Weighted clusters for the spin-1/2 Heisenberg model on a bond-depleted triangular lattice, J = (1, 1, −0.2, 0.5)

Spins 1/2 sit on an infinite triangular lattice with 2/9 of its bonds removed. Its 2D cell has three sites (A1, A2, B), and A1(1,0) is A1 shifted by (1,0) cells. Each cell's seven bonds form four symmetry classes:
class 1, J₁ = 1: A1–A1(1,0), A2–A2(1,0) (making chains)
class 2, J₂ = 1: B–B(1,0) (making chains)
class 3, J₃ = −0.2: A1–A2, A1–A2(−1,0) (making chains)
class 4, J₄ = 0.5: A1–B, A2–B(0,1) (making three-site paths)
H = Σ J Sᵢ·Sⱼ counts each bond once, with ħ = 1. Bound the ground-state energy per site, e.

Bounds are rounded outwards (lower ones down, upper ones up). Unless stated otherwise, gaps and percentages come from the printed numbers.

Let c₁, c₂, c₃, c₄ be the means of ⟨S·S⟩ over each class. Then e = (2/3)c₁ + (1/3)c₂ − (2/15)c₃ + (1/3)c₄. Adding angular momenta shows −c₃ ≥ −1/4 on a bond, 2c₂ ≥ −1 on a two-arm star (B, B(1,0), B(−1,0)) and 2c₁ + c₄ ≥ −5/4 on a three-arm star (A1, B, A1(1,0), A1(−1,0)). Multiplying by 2/15, 1/6 and 1/3 and summing gives e ≥ −0.6167.

Any state bounds e from above. These repeat a unit along the given cell vectors, perhaps with commuting or disjoint gates on top, so that interval arithmetic can evaluate them on the infinite lattice.
optimized unit | repeated by | e ≤
six unentangled spins | (2,0) (1,−1) | −0.3333
six spins with 14 commuting gates exp(−iθSᶻSᶻ), one a bond, in local axes | (2,0) (1,−1) | −0.4648
one 16-site and one 8-site cluster | (5,−1) (3,1) | −0.4632
one 12-site cluster joined by three 4-site gates | (4,0) (1,−1) | −0.4871

For Anderson's cluster bound, spread one cell's total couplings, 2 for c₁, 1 for c₂, −0.4 for c₃ and 1 for c₄, over the matching terms in a cluster, to make an operator W. Averaged over its symmetry copies, ⟨W⟩ = 3e in the ground state, so e ≥ λ/3 for its lowest eigenvalue λ. The weights can be tuned, and other terms added with weights that cancel over equivalent places, since neither changes that average. These are five of 46 clusters tried with tuned weights, each the best trade-off of bound and simplicity in its size range, except V, picked as a weaker contrast:
I, a class-4 bond with five of its seven neighbours: A1, B, A1(−1,0), A2(−1,0), B(−1,0), B(1,0), A1(1,0)
II, a class-4 bond with six of its seven neighbours and one further site: A1, B, A1(−1,0), A2(−1,0), A2, A1(1,0), B(1,0), B(−1,0), A1(−2,0)
III, a class-4 bond with its seven neighbours and one further site: A1, B, A1(−1,0), A2(−1,0), A2, A1(1,0), B(1,0), B(−1,0), A2(0,−1), A1(−2,0)
IV, A1 with its five neighbours and seven further sites: A1, A2(−1,0), A2, A1(−1,0), A1(1,0), B, B(1,0), A2(−2,0), A2(1,0), B(−1,0), A1(−2,0), A1(2,0), A2(0,−1)
V, a class-2 bond with five of its six neighbours and six further sites: B, B(1,0), B(−1,0), A1, A2(0,−1), A1(1,0), A2(1,−1), A1(−1,0), A2(−1,−1), A2, A1(1,−1), A2(1,0), A1(2,−1)

The table has certified lower bounds on e, with the number of free weights in brackets. The gap is from a row's best bound to the best trial state's energy, relative to that energy's magnitude, 0.4871.
cluster | sites | bonds by class | equal weights | tuned weights | added pair terms | added four-site terms | gap | seconds
I | 7 | 2+2+2+3 | −0.6017 | −0.5632 (5) | −0.5632 (7) | −0.5632 (10) | 16% | 0.1
II | 9 | 4+2+4+3 | −0.6183 | −0.5495 (9) | −0.5462 (18) | −0.5460 (66) | 12% | 0.7
III | 10 | 4+2+4+4 | −0.6071 | −0.5416 (10) | −0.5359 (22) | not run | 10% | 0.3
IV | 13 | 7+2+8+4 | −0.5640 | −0.5269 (17) | −0.5206 (48) | not run | 6.9% | 22
V | 13 | 6+2+6+6 | −0.6290 | −0.5457 (7) | −0.5434 (18) | not run | 12% | 3
On IV, tuned weights close 48% of the gap from −0.5640 and added pair terms 8.2%. The 10 sites of III beat the 13 of V by 0.0075.

Number the sites of III from 1 to 10. Each row's terms share its weight evenly.
for | terms | equal weight | mean in a ground state of that W | tuned weight
c₁ | 1–3 | 0.5 | −0.291 | 0.99
c₁ | 1–6 | 0.5 | −0.576 | 0.586
c₁ | 3–10 | 0.5 | −0.603 | 0.423
c₁ | 4–5 | 0.5 | −0.748 | 0.001
c₂ | 2–7 | 0.5 | −0.453 | 0.496
c₂ | 2–8 | 0.5 | −0.457 | 0.504
c₃ | 1–4 | −0.1 | 0.011 | −0.118
c₃ | 1–5 | −0.1 | −0.013 | −0.093
c₃ | 3–4 | −0.1 | 0.019 | −0.113
c₃ | 5–6 | −0.1 | 0.022 | −0.076
c₄ | 1–2 | 0.25 | −0.210 | 0.573
c₄ | 2–9 | 0.25 | −0.250 | 0.222
c₄ | 3–8 | 0.25 | −0.230 | 0.202
c₄ | 6–7 | 0.25 | −0.323 | 0.003
Equal weights let c₁ be −0.748 on 4–5 but −0.291 on the equivalent 1–3. Tuning gives these two terms the weights 0.0010 and 0.99, and both means become −0.469 in a mixture of the tuned W's lowest states. For total Sᶻ = 0, 1, 2, 3, 4, W's lowest levels are −1.6248, −1.6248, −1.6244, −1.4382, −0.6375, and no other sector goes below the least of them. With these rounded weights, interval Cholesky factorization proves W ≥ −1.6249, so e ≥ −0.5417. The table's −0.5416 comes from a separate certificate, with the weights tuned to seven decimals.

That optimum still tells apart operators that the lattice makes equivalent. Added terms equalize the sets (a), (b) and (c) in turn, each the best of up to four tried, using six of the twelve further free weights.
set | added terms | mean just before its turn | weight
(a) | S·S on 1–7 | 0.159 | −0.149
(a) | S·S on 2–3 | 0.160 | −0.25
(a) | S·S on 7–9 | 0.223 | 0.121
(a) | S·S on 8–10 | 0.195 | 0.278
(b) | S·S on 1–8 | 0.165 | 0.066
(b) | S·S on 2–6 | 0.160 | −0.131
(b) | S·S on 8–9 | 0.194 | 0.065
(c) | S·S on 2–4 | −0.005 | −0.012
(c) | S·S on 5–7 | 0.095 | 0.012
The 14 earlier weights are now 0.992, 0.479, 0.528, 0.001, 0.505, 0.495, −0.123, −0.104, −0.106, −0.067, 0.378, 0.319, 0.338, −0.035. With this rounding, W ≥ −1.6091, so e ≥ −0.5364, a gain of 0.0053. With unrounded weights, the three steps bring 88%, 8% and 3% of the gain (99% in all, owing to rounding). The table's −0.5359 comes from a separate certificate, with all 22 free weights tuned to seven decimals.

The best lower bound is the table's entry for IV with added pair terms, whose certificate isn't printed. So −0.5206 ≤ e ≤ −0.4871, which is 0.1538 to 0.1873 below the unentangled state's −0.3333. Diagonalizing 18 sites with periods (4,−1) (2,1) gives an uncertified −0.5082.
uncertified mean | optimum of cluster IV | best trial state | difference × coefficient in e
c₁ | −0.4406 | −0.4135 | 0.0181
c₂ | −0.4371 | −0.3912 | 0.0153
c₃ | 0.0086 | 0.0000 | 0.0011
c₄ | −0.2401 | −0.2433 | −0.0011
The last column adds up to 0.0334, which differs from cluster IV's gap of 0.0335 owing to rounding.

Retuning cluster IV, without added terms, at other values of J₂ gives these bounds, beside its uncertified means:
J₂ | e ≥ | c₁ | c₂ | c₃ | c₄
0.25 | −0.4226 | −0.42 | −0.36 | 0.01 | −0.34
0.5 | −0.4548 | −0.43 | −0.41 | 0.01 | −0.30
0.75 | −0.4900 | −0.44 | −0.43 | 0.01 | −0.27
1.25 | −0.5650 | −0.45 | −0.46 | 0.01 | −0.22
1.5 | −0.6038 | −0.45 | −0.47 | 0.01 | −0.21
2 | −0.6830 | −0.45 | −0.48 | 0.01 | −0.18
Used as a trial state at another J₂, the original ground state has energy e + ((1/3)c₂)(J₂ − 1), which can't be below that row's bound. Since e ≤ −0.4871, J₂ = 2 gives c₂ ≥ (−0.6830 + 0.4871)/(1/3) ≥ −0.588 and J₂ = 0.25 gives c₂ ≤ (−0.4226 + 0.4871)/(−0.25) ≤ −0.258.